Moment hierarchy for the spin-1/2 Heisenberg model on the stacked kagome lattice, J = (1, 1)

Spins 1/2 sit on the infinite stacked kagome lattice (identical layers directly above each other). Its 3D cell has three sites (A1 to A3), and A2(0,1,0) is A2 shifted by (0,1,0) cells. Each cell's nine bonds form two symmetry classes:
class 1, J₁ = 1: A1–A2, A1–A2(0,1,0), A1–A3, A1–A3(−1,1,0), A2–A3, A2–A3(−1,0,0) (in a layer, making sheets)
class 2, J₂ = 1: A1–A1(0,0,1), A2–A2(0,0,1), A3–A3(0,0,1) (between layers, making chains)
H = Σ J Sᵢ·Sⱼ counts each bond once, with ħ = 1. Bound the ground-state energy per site, e.

Bounds and proved ranges are rounded outwards (lower ends down, upper ends up), and a tiny safety margin can shift even round values. Gaps and percentages come from the printed numbers.

Let c₁, c₂ be the means of ⟨S·S⟩ over each class. Then e = 2c₁ + c₂. Squares give a first bound. Their four-spin terms cancel by S×S = iS, and an unbonded pair is given its extreme S·S.
Let S be A1's spin, and L₁ the sum over A2, A2(0,1,0), A3, A3(−1,1,0) and L₂ the sum over A1(0,0,1), A1(0,0,−1). For U = −3.5 S − 0.5 L₁ − 0.5 L₂ + iS×(0.9 L₁ + L₂) and V = 1.8 + S·(0.9 L₁ + L₂),
  0 ≤ U†·U + V² = 12.4275 + 11.33 S·L₁ + 12.1 S·L₂ + 0.8575 L₁² + 1.85 L₁·L₂ + L₂².
On average S·L₁ = 4c₁, S·L₂ = 2c₂, L₁² ≤ 5 + 4c₁, L₁·L₂ ≤ 2 and L₂² ≤ 2, so 48.75 c₁ + 24.2 c₂ ≥ −22.415.
Multiplying by 0.04103 gives e ≥ −0.91969 + R, with the remainder R = −0.00022 c₁ + 0.00708 c₂ (rounded away from zero). Since c₁ ≤ 1/4 and c₂ ≥ −3/4, R ≥ −0.00537. So e ≥ −0.9251.

Any state bounds e from above. These repeat a unit along the given cell vectors, perhaps with commuting or disjoint gates on top, so that interval arithmetic can evaluate them on the infinite lattice.
optimized unit | repeated by | e ≤
six unentangled spins | (1,0,0) (0,1,0) (0,0,2) | −0.5 + 10⁻⁶
six spins with 18 commuting gates exp(−iθSᶻSᶻ), one a bond, in local axes | (1,0,0) (0,1,0) (0,0,2) | −0.6358
one 12-site cluster | (1,0,0) (0,1,0) (0,0,4) | −0.6035
one 12-site cluster joined by four 3-site gates | (1,0,0) (0,1,0) (0,0,4) | −0.6428

The matrix ⟨P†Q⟩ over any list of operators is positive semidefinite in every state. A ground state averaged over symmetries keeps its energy, so entries can be equated under translations and 24 point operations, and many vanish or coincide by spin symmetries and time reversal. Optimizing over the remaining entries, or moments, is a semidefinite program, whose dual certificate is verified in interval arithmetic. The list is centred on A1, with 1 included, and reach is the sum of an operator's sites' distances from the centre, in bonds. For example, with A1, A2, A1(0,0,1) as sites 0 to 2, the matrix's real part, summed over components, includes
P \ Q | S₀ | S₁ | S₂ | iS₀×S₁ | iS₀×S₂
S₀ | 3/4 | c₁ | c₂ | −c₁ | −c₂
S₁ | c₁ | 3/4 | ⟨S₁·S₂⟩ | c₁ | 0
S₂ | c₂ | ⟨S₁·S₂⟩ | 3/4 | 0 | c₂
iS₀×S₁ | −c₁ | c₁ | 0 | 3/8 − (1/2)c₁ | (1/2)⟨S₁·S₂⟩
iS₀×S₂ | −c₂ | 0 | c₂ | (1/2)⟨S₁·S₂⟩ | 3/8 − (1/2)c₂

rung | operators added (how many) | moments | e ≥ | relative gap to −0.6428 | uncertified c₁, c₂ | seconds
1 | Sᵢ to reach 1 (7) | 6 | −1.5001 | 133% | −0.38, −0.75 | <0.1
2 | Sᵢ to reach 3 (65) | 60 | −1.5001 | 133% | −0.38, −0.75 | <0.1
3 | Sᵢ·Sⱼ on bonds to reach 4 (42) | 122 | −1.0302 | 60% | −0.25, −0.54 | <0.1
4 | Sᵢ×Sⱼ on bonds to reach 6 (130) | 570 | −0.7616 | 18% | −0.20, −0.36 | 0.7
5 | rank-2 SᵢSⱼ on bonds to reach 4 (42) | 570 | −0.7616 | 18% | −0.20, −0.36 | 0.7
6 | products of spins two steps apart to reach 2 (93) | 1217 | −0.7520 | 17% | −0.20, −0.35 | 2
7 | three-spin products to reach 2 (60) | 1346 | −0.7409 | 15% | −0.19, −0.37 | 3
8 | Sᵢ to reach 4 (137); Sᵢ·Sⱼ on bonds to reach 8 (304); rank-2 SᵢSⱼ on bonds to reach 8 (304); products of spins two steps apart to reach 3 (141); three-spin products to reach 4 (260) | 6254 | −0.7300 | 14% | −0.18, −0.37 | 120
Rank 2 is the symmetric traceless part of the tensor product, and pairs two steps apart get all three products. Three-spin products live on connected triples, as Sᵢ(Sⱼ·Sₖ) and Sᵢ·(Sⱼ×Sₖ). The levels of a two-arm star require 2c₂ ≥ −1, but rungs 1, 2 and 3 have −1.50, −1.50 and −1.08. Rung 4 has −0.72.

Starting from rung 7's −0.7409, each group of operators is either dropped or extended by one shell, and the extensions' gains were used to choose rung 8:
operators | e ≥ if dropped | next reach (how many) | moments | e ≥ if extended
Sᵢ | −0.7627 | 4 (137) | 1823 | −0.7405
Sᵢ·Sⱼ on bonds | −0.7410 | 5 (108) | 1609 | −0.7407
Sᵢ×Sⱼ on bonds | −0.7621 | 7 (260) | 2256 | −0.7366
rank-2 SᵢSⱼ on bonds | −0.7409 | 5 (108) | 1609 | −0.7409
products of spins two steps apart | −0.7470 | 3 (141) | 1646 | −0.7394
three-spin products | −0.7520 | 3 (164) | 1558 | −0.7342
Dropping Sᵢ costs most, 0.0218 or 22% of that rung's gap. Of the extensions that were run, that of three-spin products gains most, 0.0067 or 6.8% of that rung's gap. Adding Sᵢ·Sⱼ on bonds gained 0.4699 at first, but only 0.0001 of that is lost by dropping them now.

Rung 8 raises the −0.9251 worked out above to −0.7300, with a separate certificate that isn't printed. So −0.7300 ≤ e ≤ −0.6428, which is 0.1428 to 0.2300 below the unentangled state's −0.5. Diagonalizing 18 sites with periods (1,0,2) (1,−1,−2) (0,1,−2) gives an uncertified −0.7248. Minimizing and maximizing a mean under rung 7 and e ≤ −0.6428 bounds it too.
symmetry-averaged mean | rung 8, uncertified | best trial state | proved range
c₁ | −0.182 | −0.162 | −0.232 to −0.095
c₂ | −0.366 | −0.318 | −0.453 to −0.178
S·S on A1–A2(0,0,1) (2 steps) | 0.115 | not run | 0.035 to 0.146
S·S on A1–A2(1,0,0) (2 steps) | 0.053 | not run | −0.180 to 0.248
S·S on A1–A1(1,0,0) (3 steps) | −0.037 | not run | ≥ −0.414
S·S on A1–A2(1,0,1) (3 steps) | −0.054 | not run | −0.312 to 0.208
S·S on A1–A1(1,0,1) (4 steps) | 0.036 | not run | not run

At other values of J₂, rung 7 and a state with commuting gates, its repeating unit and angles chosen afresh for each row, give these bounds, beside the rung's uncertified means:
J₂ | e ≥ | e ≤ | relative gap | c₁ | c₂ | S·S on A1–A2(0,0,1)
0.25 | −0.5099 | −0.4199 | 21% | −0.23 | −0.21 | 0.09
0.5 | −0.5740 | −0.4851 | 18% | −0.21 | −0.29 | 0.11
0.75 | −0.6530 | −0.5564 | 17% | −0.20 | −0.34 | 0.12
1.25 | −0.8349 | −0.7208 | 16% | −0.18 | −0.39 | 0.12
1.5 | −0.9331 | −0.8098 | 15% | −0.17 | −0.40 | 0.11
2 | −1.1383 | −0.9954 | 14% | −0.15 | −0.42 | 0.11